Li₆¹⁷⁺ as an even chain of six: a lower bound from the local energy, built term by term

An electron moves around these fixed nuclei, with positions (x, y, z) in bohr:
  1: charge 3 at (0, 0, −1.25)
  2: charge 3 at (0, 0, −0.75)
  3: charge 3 at (0, 0, −0.25)
  4: charge 3 at (0, 0, 0.25)
  5: charge 3 at (0, 0, 0.75)
  6: charge 3 at (0, 0, 1.25)
E is the ground-state energy. In atomic units, without the constant repulsion between the nuclei, H = −∇²/2 + V, where V is the sum over the nuclei of −(charge)/(distance from the nucleus). Write Δ for ∇².
A variational calculation with many Gaussians gives E ≈ −25.13 (computed). The task is to prove a lower bound without a basis set.

Terms that are alike share a coefficient, and are written as sums:
  Σ is over all the nuclei
  Σ_A is over nuclei 1 and 6
  Σ_B is over nuclei 2 and 5
  Σ_C is over nuclei 3 and 4
  Σ_K is over the pairs (1, 2) and (6, 5), 0.50 apart
  Σ_L is over the pairs (2, 3) and (5, 4), 0.50 apart
  Σ_M is over the pair (3, 4), 0.50 apart
Inside a sum, a is the electron's distance from the first nucleus and b from the second. So |∇a| = 1 and Δa = 2/a, and c = ∇a·∇b is the cosine of the angle between the directions to the two nuclei. Also r² = x² + y² + z².

The local energy of φ = exp(−S) is
  W = Hφ/φ = V + ΔS/2 − |∇S|²/2.
For any state ψ, integration by parts gives ⟨ψ|H − W|ψ⟩ = ∫|∇ψ − ψ∇φ/φ|²/2 ≥ 0, so E ≥ inf W (Barta's inequality). Here S must be finite inside the region. It may have cusps, but no kink across a surface, which would add a delta function to W. W is concave in the coefficients of S, so optimizing them is a convex problem with one constraint for each configuration, and only a few constraints are active. Adding a multiple of f to S changes W at the rate Δf/2 − ∇S·∇f. It can raise the best bound by at most its coefficient times the sum of these rates, weighted by the active constraints' Lagrange multipliers. Limits are for ε → 0⁺. Where W diverges, the constraint is that its leading coefficient is not negative, and the rates are those of that coefficient. The rates use the printed coefficients. Multipliers and optimized values are only computed. The multipliers add up to 1, apart from those where W diverges, and negligible ones are left out. “Proved” means that W ≥ the bound was verified for all configurations by interval arithmetic on boxes, with 1/r as a coordinate far away, and with each pole bounded through its coefficient. Proved bounds are rounded down, and the gaps and their percentages come from the bounds and E as printed.

Start with S = α Σ_A(a) + β Σ_B(a) + γ Σ_C(a), a product of orbitals on all the nuclei. W's poles at the nuclei must not be negative, so α ≥ 3, β ≥ 3 and γ ≥ 3. But far away all the ∇a are parallel, so |∇S|² tends to at least 324, and the best bound is only −162. S needs each cusp only near its own nucleus.

Each new term comes from a scan of simple ones, with additive constants sized from the variational calculation. Every candidate in turn is added, with all the coefficients roughly optimized, and one is picked by how close its bound comes to the computed E, with a penalty for a long formula. The other candidates shown are sampled afterwards, favouring those that gain, but leaving out any that beat it or nearly tie. Pairs of the candidates shown are tried too, though some may be skipped. A pair is kept only if it looks clearly better than those tried that include the term picked and have no tiny coefficient. The search also tries dropping a term that it added earlier, or changing any additive constant in it. These tries are reported only when they are adopted.

Round 1. About 190 candidates are tried for a term δf, including these:
  f = Σ_B(ln(1 + a)), Δf = Σ_B(2/(a(1 + a)) − 1/(1 + a)²).
  f = Σ_K(1/(a + b)), Δf = Σ_K(−2/(a(a + b)²) − 2/(b(a + b)²) + 4(1 + c)/(a + b)³).
  f = Σ_K(ln(0.3 + (a − b)²)), Δf = Σ_K(4(a − b)/(a(0.3 + (a − b)²)) − 4(a − b)/(b(0.3 + (a − b)²)) + 4(1 − c)/(0.3 + (a − b)²) + 8(a − b)²(c − 1)/(0.3 + (a − b)²)²).
  f = ln(Σ_A(exp(−3a)) + Σ_B(exp(−3a)) + 1.5 Σ_C(exp(−3a))).
  f = Σ_L(ln(0.03 + ab)), Δf = Σ_L(2a/(b(0.03 + ab)) + 2b/(a(0.03 + ab)) + 2c/(0.03 + ab) − a²/(0.03 + ab)² − b²/(0.03 + ab)² − 2abc/(0.03 + ab)²).
With all the coefficients optimized again:
  f | best δ | bound
  Σ_B(ln(1 + a)) | 13 | −27.4
  Σ_K(1/(a + b)) | −1.8 | −57.8
  Σ_K(ln(0.3 + (a − b)²)) | −0.84 | −81.5
  ln(Σ_A(exp(−3a)) + Σ_B(exp(−3a)) + 1.5 Σ_C(exp(−3a))) | −1.4 | −25.5
  Σ_L(ln(0.03 + ab)) | 0.86 | −31.5
Keep ln(Σ_A(exp(−3a)) + Σ_B(exp(−3a)) + 1.5 Σ_C(exp(−3a))), so that S = α Σ_A(a) + β Σ_B(a) + γ Σ_C(a) + δ ln(Σ_A(exp(−3a)) + Σ_B(exp(−3a)) + 1.5 Σ_C(exp(−3a))).
With δ = −1.42, γ = 0.1, β = 0.6 and α = 0.3, E ≥ −25.55 is proved, which leaves a gap of 0.42 to the computed E.
At the optimum, the active constraints are:
  (1) (0.205, 0, 0.251), 0.21 from nucleus 4: multiplier 0.82
  (2) (0.14, 0, 0.82), 0.16 from nucleus 5: multiplier 0.12
  (3) (0, 0, 1.55), 0.30 from nucleus 6: multiplier 0.06

Round 2. About 160 candidates are tried for a term ηf, including these:
  f = ln(Σ_A(exp(−3a)) + 2 Σ_B(exp(−3a)) + Σ_C(exp(−3a))).
  f = ln(Σ(1/(0.5 + a²))), for which, with m for the sum, ∇m = Σ((−2a/(0.5 + a²)²)∇a), Δm = Σ(8a²/(0.5 + a²)³ − 6/(0.5 + a²)²) and Δf = Δm/m − |∇m|²/m².
  f = Σ_C(1/(0.3 + a²)), Δf = Σ_C(8a²/(0.3 + a²)³ − 6/(0.3 + a²)²).
  f = Σ_C(1/(0.03 + a²)), Δf = Σ_C(8a²/(0.03 + a²)³ − 6/(0.03 + a²)²).
  f = Σ_C(√(0.3 + a²)), Δf = Σ_C(3/√(0.3 + a²) − a²/((0.3 + a²)√(0.3 + a²))).
With all the coefficients optimized again:
  f | rates at (1), (2), (3) | weighted sum | best η | bound
  ln(Σ_A(exp(−3a)) + 2 Σ_B(exp(−3a)) + Σ_C(exp(−3a))) | 0.35, −4.5, 11 | 0.41 | 0.20 | −25.50
  ln(Σ(1/(0.5 + a²))) | −0.58, −1.0, 4.3 | −0.34 | −0.14 | −25.50
  Σ_C(1/(0.3 + a²)) | −6.0, 9.3, 6.1 | −3.4 | −0.0099 | −25.51
  Σ_C(1/(0.03 + a²)) | 190, 35, 8.0 | 160 | 0.00051 | −25.48
  Σ_C(√(0.3 + a²)) | 1.5, −2.2, −10 | 0.37 | 0.50 | −25.39
Keep Σ_C(√(0.3 + a²)), so that S = α Σ_A(a) + β Σ_B(a) + γ Σ_C(a) + δ ln(Σ_A(exp(−3a)) + Σ_B(exp(−3a)) + 1.5 Σ_C(exp(−3a))) + η Σ_C(√(0.3 + a²)).
With η = 0.5, δ = −1.58, γ = −0.25, β = 0.26 and α = 0.33, E ≥ −25.4 is proved, which leaves a gap of 0.27.
At the optimum, the active constraints are:
  (1) (0.19, 0, 0.77), 0.19 from nucleus 5: multiplier 0.42
  (2) (0.225, 0, 0.295), 0.23 from nucleus 4: multiplier 0.33
  (3) (0, 0, 0), 0.25 from nuclei 3 and 4: multiplier 0.19
  (4) (0, 0, 1.72), 0.47 from nucleus 6: multiplier 0.06

Round 3. About 140 candidates are tried for a term ζf, including these:
  f = ln(Σ_A(exp(−4a)) + 2 Σ_B(exp(−4a)) + Σ_C(exp(−4a))).
  f = Σ_M(1/(0.1 + ab)), Δf = Σ_M(−2a/(b(0.1 + ab)²) − 2b/(a(0.1 + ab)²) − 2c/(0.1 + ab)² + 2a²/(0.1 + ab)³ + 2b²/(0.1 + ab)³ + 4abc/(0.1 + ab)³).
  f = ln(Σ_A(exp(−6a)) + 0.5 Σ_B(exp(−6a)) + Σ_C(exp(−6a))).
  f = Σ_L(ab/(1 + a + b)), Δf = Σ_L(2a/(b(1 + a + b)) + 2b/(a(1 + a + b)) + 2c/(1 + a + b) − 2a(2 + c)/(1 + a + b)² − 2b(2 + c)/(1 + a + b)² + 4ab(1 + c)/(1 + a + b)³).
  f = Σ_M(1/(0.3 + ab)), Δf = Σ_M(−2a/(b(0.3 + ab)²) − 2b/(a(0.3 + ab)²) − 2c/(0.3 + ab)² + 2a²/(0.3 + ab)³ + 2b²/(0.3 + ab)³ + 4abc/(0.3 + ab)³).
  f = Σ_K(ab/(0.3 + a + b)), Δf = Σ_K(2a/(b(0.3 + a + b)) + 2b/(a(0.3 + a + b)) + 2c/(0.3 + a + b) − 2a(2 + c)/(0.3 + a + b)² − 2b(2 + c)/(0.3 + a + b)² + 4ab(1 + c)/(0.3 + a + b)³).
With all the coefficients optimized again:
  f | rates at (1), (2), (3), (4) | weighted sum | best ζ | bound
  ln(Σ_A(exp(−4a)) + 2 Σ_B(exp(−4a)) + Σ_C(exp(−4a))) | −3.0, 1.8, −5.6, 18 | −0.65 | −0.038 | −25.375
  Σ_M(1/(0.1 + ab)) | 9.3, 28, −38, 2.5 | 6.1 | 0.0012 | −25.380
  ln(Σ_A(exp(−6a)) + 0.5 Σ_B(exp(−6a)) + Σ_C(exp(−6a))) | 0.0021, 0.56, −5.6, 26 | 0.68 | 0.011 | −25.380
  Σ_L(ab/(1 + a + b)) | −0.22, −0.036, 3.0, −5.4 | 0.14 | 0.078 | −25.382
  Σ_M(1/(0.3 + ab)) | 4.4, 2.4, −7.6, 2.2 | 1.3 | 0.018 | −25.369
  Σ_K(ab/(0.3 + a + b)) | −0.22, 0.17, 1.2, −5.4 | −0.13 | −0.93 | −25.330
Keep Σ_K(ab/(0.3 + a + b)), so that S = α Σ_A(a) + β Σ_B(a) + γ Σ_C(a) + δ ln(Σ_A(exp(−3a)) + Σ_B(exp(−3a)) + 1.5 Σ_C(exp(−3a))) + η Σ_C(√(0.3 + a²)) + ζ Σ_K(ab/(0.3 + a + b)).
With ζ = −0.9, η = 0.6, δ = −1.59, γ = −0.29, β = 0.67 and α = 0.23, E ≥ −25.34 is proved, which leaves a gap of 0.21.
At the optimum, the active constraints are:
  (1) (0.14, 0, 0.33), 0.16 from nucleus 4: multiplier 0.57
  (2) (0.44, 0, 0.43), 0.48 from nucleus 4: multiplier 0.27
  (3) (0.36, 0, 0.72), 0.36 from nucleus 5: multiplier 0.13
  (4) (0, 0, 0), 0.25 from nuclei 3 and 4: multiplier 0.03
  (5) (ε, 0, 0.75), on nucleus 5: εW → β − 1.82δ + 0.625ζ − 3 (to three digits), multiplier 0.065

Round 4. About 140 candidates are tried for a term κf, including these:
  f = Σ_L(ln(a² + b²)), Δf = Σ_L(12/(a² + b²) − 4a²/(a² + b²)² − 4b²/(a² + b²)² − 8abc/(a² + b²)²).
  f = z²/√(0.3 + r²), Δf = −7z²/((0.3 + r²)√(0.3 + r²)) + 3r²z²/((0.3 + r²)²√(0.3 + r²)) + 2/√(0.3 + r²).
  f = Σ_K(a/(a + b)), Δf = Σ_K(2/(a(a + b)) − 2(2 + c)/(a + b)² − 2a/(b(a + b)²) + 4a(1 + c)/(a + b)³).
  f = ln(2 Σ_A(exp(−3a)) + Σ_B(exp(−3a)) + Σ_C(exp(−3a))).
  f = ln(2 Σ_A(exp(−1.5a)) + Σ_B(exp(−1.5a)) + Σ_C(exp(−1.5a))).
  f = Σ_B(ln(0.03 + a²)), Δf = Σ_B(6/(0.03 + a²) − 4a²/(0.03 + a²)²).
  f = Σ_B(1/(0.1 + a²)), Δf = Σ_B(8a²/(0.1 + a²)³ − 6/(0.1 + a²)²).
With all the coefficients optimized again:
  f | rates at (1), (2), (3), (4), (5) | weighted sum | best κ | bound
  Σ_L(ln(a² + b²)) | 13, −13, −12, 9.0, 0 | 2.6 | 0.0029 | −25.326
  z²/√(0.3 + r²) | −0.78, 0.079, −1.0, 1.8, 0 | −0.50 | −0.11 | −25.305
  Σ_K(a/(a + b)) | −0.37, 0.82, 1.5, −0.28, −2.0 | 0.067 | no gain (meaning under about 1% of what is left to gain)
  ln(2 Σ_A(exp(−3a)) + Σ_B(exp(−3a)) + Σ_C(exp(−3a))) | −3.3, 6.6, 4.8, −5.4, −1.7 | 0.25 | 0.059 | −25.321
  ln(2 Σ_A(exp(−1.5a)) + Σ_B(exp(−1.5a)) + Σ_C(exp(−1.5a))) | −1.4, 2.7, 2.0, −2.8, −0.53 | 0.073 | 0.11 | −25.325
  Σ_B(ln(0.03 + a²)) | 4.8, −9.4, −12, 3.7, 0 | −1.3 | −0.030 | −25.303
  Σ_B(1/(0.1 + a²)) | −5.4, 23, 43, 1.8, 0 | 8.8 | 0.0054 | −25.298
Keep Σ_B(1/(0.1 + a²)), so that S = α Σ_A(a) + β Σ_B(a) + γ Σ_C(a) + δ ln(Σ_A(exp(−3a)) + Σ_B(exp(−3a)) + 1.5 Σ_C(exp(−3a))) + η Σ_C(√(0.3 + a²)) + ζ Σ_K(ab/(0.3 + a + b)) + κ Σ_B(1/(0.1 + a²)).
With κ = 0.005, ζ = −1.1, η = 0.52, δ = −1.58, γ = −0.26, β = 0.9 and α = 0.13, E ≥ −25.305 is proved, which leaves a gap of 0.18.
At the optimum, the active constraints are:
  (1) (0.146, 0, 0.314), 0.16 from nucleus 4: multiplier 0.49
  (2) (0.49, 0, 0.38), 0.51 from nucleus 4: multiplier 0.36
  (3) (0, 0, 0), 0.25 from nuclei 3 and 4: multiplier 0.08
  (4) (0.14, 0, 0.77), 0.14 from nucleus 5: multiplier 0.07
  (5) (ε, 0, 1.25), on nucleus 6: εW → α − 2.28δ + 0.625ζ − 3 (to three digits), multiplier 0.055

Round 5. About 130 candidates are tried for a term νf, including these:
  f = Σ_K((a − b)³), Δf = Σ_K(−6a²/b + 30a + 6b²/a − 30b − 12ac + 12bc).
  f = Σ_M((a − b)⁴), Δf = Σ_M(8(a − b)³/a − 8(a − b)³/b + 24(1 − c)(a − b)²).
  f = Σ_K(a/(0.3 + b)), Δf = Σ_K(2/(a(0.3 + b)) − 2a/(b(0.3 + b)²) − 2c/(0.3 + b)² + 2a/(0.3 + b)³).
  f = Σ_K((a − b)⁴), Δf = Σ_K(8(a − b)³/a − 8(a − b)³/b + 24(1 − c)(a − b)²).
With all the coefficients optimized again:
  f | rates at (1), (2), (3), (4), (5) | weighted sum | best ν | bound
  Σ_K((a − b)³) | −0.46, 0.82, −0.80, 1.5, 0.75 | 0.15 | 0.28 | −25.269
  Σ_M((a − b)⁴) | −0.136, 0.249, 0, −0.215, 0 | 0.0080 | no gain
  Σ_K(a/(0.3 + b)) | −1.0, 1.8, −1.2, 2.4, 1.3 | 0.30 | 0.072 | −25.283
  Σ_K((a − b)⁴) | −0.288, 0.495, −0.533, 1.14, −0.500 | 0.047 | no gain
Keep Σ_K((a − b)³), so that S = α Σ_A(a) + β Σ_B(a) + γ Σ_C(a) + δ ln(Σ_A(exp(−3a)) + Σ_B(exp(−3a)) + 1.5 Σ_C(exp(−3a))) + η Σ_C(√(0.3 + a²)) + ζ Σ_K(ab/(0.3 + a + b)) + κ Σ_B(1/(0.1 + a²)) + ν Σ_K((a − b)³).
With ν = 0.28, κ = 0.012, ζ = −0.99, η = 0.4, δ = −1.57, γ = −0.205, β = 1.189 and α = −0.165, E ≥ −25.273 is proved, which leaves a gap of 0.14.

In all, S = −0.165 Σ_A(a) + 1.189 Σ_B(a) − 0.205 Σ_C(a) − 1.57 ln(Σ_A(exp(−3a)) + Σ_B(exp(−3a)) + 1.5 Σ_C(exp(−3a))) + 0.4 Σ_C(√(0.3 + a²)) − 0.99 Σ_K(ab/(0.3 + a + b)) + 0.012 Σ_B(1/(0.1 + a²)) + 0.28 Σ_K((a − b)³)
gives E ≥ −25.273. The gap is 0.57% of the binding energy, −E.